Ground-state conditions on ⟨ZZ⟩ for the spin-1/2 XYZ model in a field on a bond-depleted simple cubic lattice, J = (1, 1), η = 0.5, Δ = 0.2, h = 1.2

Spins 1/2 with Pauli matrices X, Y, Z sit on an infinite simple cubic lattice with 1/4 of its bonds removed. Its 3D cell has eight sites (A1, A2, B1 to B6), and B1(−1,0,0) is B1 shifted by (−1,0,0) cells. Each cell's 18 bonds form two symmetry classes:
class 1, J₁ = 1: A1–B1, A1–B1(−1,0,0), A1–B3, A1–B3(0,−1,0), A1–B4, A1–B4(0,0,1), A2–B2, A2–B2(0,1,0), A2–B5, A2–B5(0,0,−1), A2–B6, A2–B6(1,0,0) (making separate nets)
class 2, J₂ = 1: B1–B2, B1–B2(0,0,1), B3–B5, B3–B5(−1,0,0), B4–B6, B4–B6(0,−1,0) (making chains)
H = Σ J (XᵢXⱼ + η YᵢYⱼ + Δ ZᵢZⱼ) − h Σ Zᵢ counts each bond once, with η = 0.5, Δ = 0.2 and h = 1.2. Bound z₁, the mean of ⟨ZZ⟩ over the class-1 bonds, from both sides, for every periodic state that has the least energy per site, e.

Bounds and ranges are rounded outwards (lower ends down, upper ends up). Widths and percentages come from the printed numbers.

Let x₁, x₂ be the means of ⟨XX⟩ over each class, y₁, y₂ those of ⟨YY⟩ over each class, z₁, z₂ those of ⟨ZZ⟩ over each class and m(A), m(B) those of ⟨Z⟩ over each letter's sites. Then e = 1.5 x₁ + 0.75 x₂ + 0.75 y₁ + 0.375 y₂ + 0.3 z₁ + 0.15 z₂ − 0.3 m(A) − 0.9 m(B). A ground state is stationary, ⟨[H, O]⟩ = 0 for any local O. It is also stable, ⟨P†[H, P]⟩ ≥ 0, as no local operator P can lower its energy (Bratteli–Kishimoto–Robinson). Both conditions are linear in the state, so they survive averaging over symmetries.

Call A1 site 0 and its neighbours B1, B3, B4, B1(−1,0,0), B3(0,−1,0), B4(0,0,1) sites 1 to 6. Then
  [H, X₀]/2i = −1.2 Y₀ + 0.2 Y₀Z₁ + 0.2 Y₀Z₂ + 0.2 Y₀Z₃ + 0.2 Y₀Z₄ + 0.2 Y₀Z₅ + 0.2 Y₀Z₆ − 0.5 Z₀Y₁ − 0.5 Z₀Y₂ − 0.5 Z₀Y₃ − 0.5 Z₀Y₄ − 0.5 Z₀Y₅ − 0.5 Z₀Y₆
  [H, Y₀]/2i = 1.2 X₀ − 0.2 X₀Z₁ − 0.2 X₀Z₂ − 0.2 X₀Z₃ − 0.2 X₀Z₄ − 0.2 X₀Z₅ − 0.2 X₀Z₆ + Z₀X₁ + Z₀X₂ + Z₀X₃ + Z₀X₄ + Z₀X₅ + Z₀X₆
For P = aX₀ + ibY₀, stability reads a²(1.2 m(A) − 1.2 z₁ − 3y₁) + 2ab(−1.2 + 1.2 m(B)) + b²(1.2 m(A) − 1.2 z₁ − 6x₁) ≥ 0 for all real a and b. In particular a = ±b gives 2.4 m(A) − 2.4 z₁ − 3y₁ − 6x₁ − 2.4 + 2.4 m(B) ≥ 0 and 2.4 m(A) − 2.4 z₁ − 3y₁ − 6x₁ + 2.4 − 2.4 m(B) ≥ 0.

Any state bounds e from above. These repeat a unit along the given cell vectors, perhaps with commuting or disjoint gates on top, so that interval arithmetic can evaluate them on the infinite lattice.
optimized unit | repeated by | e ≤
eight unentangled spins | (1,0,0) (0,1,0) (0,0,1) | −2.3885
eight spins with 18 commuting gates exp(−iθSᶻSᶻ), one a bond, in local axes | (1,0,0) (0,1,0) (0,0,1) | −2.4510
one 16-site cluster | (1,0,0) (0,1,0) (0,0,2) | −2.4257
one 16-site cluster joined by four 4-site gates | (1,1,0) (1,0,1) (0,1,1) | −2.4471

The matrix ⟨P†Q⟩ over any list of operators is positive semidefinite in every state. A ground state averaged over symmetries keeps its energy, so entries can be equated under translations and 48 point operations, and many vanish or coincide by spin symmetries and time reversal. Optimizing over the remaining entries, or moments, is a semidefinite program, whose dual certificate is verified in interval arithmetic. Lists are centred on A1 and B1, with 1 included, and reach is the sum of an operator's sites' distances from the centre, in bonds. This positivity uses X, Y, Z to reach 2 (75+63); H's own bond strings to reach 1 (18+12); other Pauli strings on bonds to reach 1 (36+24); products of spins two steps apart to reach 2 (297+198). Stability uses X, Y, Z to reach 1 (21+15); bond strings to reach 1 (54+36). The equations come from those short products O of two listed operators whose commutator needs no new moment. Each row minimizes and maximizes z₁, and also e where no trial energy is assumed.
row | constraints | moments | equations | z₁ | width, of the possible 2 | e | seconds for z₁
1 | positivity, and e at most the unentangled state's | 1331 | 0 | −0.207 to 0.095 | 15% | ≥ −2.4634 | 5
2 | positivity, and e at most the best trial state's | 1331 | 0 | −0.120 to −0.001 | 6.0% | ≥ −2.4634 | 6
3 | positivity and stationarity, with no trial state | 1331 | 32 | −0.923 to 1.000 | 96% | −2.4626 to 2.4629 | 6
4 | row 3, and stability for P on one site | 1331 | 32 | −0.846 to 0.925 | 89% | −2.4626 to −0.7500 | 6
5 | row 3, and stability for sums of one-site operators | 1331 | 32 | −0.700 to 0.589 | 64% | −2.4626 to −0.7568 | 5
6 | row 5, with bond strings in those sums | 1331 | 32 | −0.606 to 0.438 | 52% | −2.4626 to −0.9158 | 5
7 | row 6 without stationarity | 1331 | 0 | −0.619 to 0.440 | 53% | −2.4632 to −0.9054 | 5
8 | row 6, and e at most the best trial state's | 1331 | 32 | −0.084 to −0.031 | 2.7% | ≥ −2.4626 | 7
9 | row 8 with longer lists | 3413 | 173 | −0.081 to −0.034 | 2.4% | ≥ −2.4603 | 43

Row 9 takes H's own bond strings to reach 3 (72+60) for positivity and X, Y, Z to reach 2 (75+63) for stability. The trial energy alone (row 2) leaves a window of 0.119, stability and stationarity alone (row 6) leave 1.044, and together (row 8) they leave 0.053. With no wavefunction at all, the conditions prove e ≤ −0.9158, which is weaker than even the unentangled state.

The rows' certificates aren't printed. Row 9 gives the best lower bound on e, and a trial state the best upper one. So −2.4603 ≤ e ≤ −2.4510, which is 0.0625 to 0.0718 below the unentangled state's −2.3885. Diagonalizing 16 sites with periods (1,1,0) (1,0,1) (0,1,1) gives an uncertified −2.4551.
The result is −0.081 ≤ z₁ ≤ −0.034, from row 9. The unentangled state has 0.039, which is ruled out, and the best trial state has −0.045. Row 8 also bounds other symmetry-averaged means:
mean | proved range
x₁ | −0.934 to −0.897
x₂ | −0.922 to −0.881
y₁ | −0.130 to −0.073
XX on A1–B2 (2 steps apart) | 0.883 to 0.934
XX on A1–A1(1,0,0) (2 steps apart) | 0.891 to 0.959
XX on A1–A2 (3 steps apart) | −0.968 to −0.871

At other fields, row 6 needs no trial state to give:
h | z₁ | e | width of e's range, relative to its lower end
0.45 | −0.627 to 0.206 | −2.3561 to −0.5351 | 77%
0.7 | −0.625 to 0.282 | −2.3805 to −0.6187 | 74%
0.95 | −0.621 to 0.359 | −2.4160 to −0.7463 | 69%
1.45 | −0.569 to 0.519 | −2.5204 to −1.1173 | 56%
1.7 | −0.523 to 0.599 | −2.5895 to −1.3349 | 48%
2.2 | −0.436 to 0.759 | −2.7617 to −1.8016 | 35%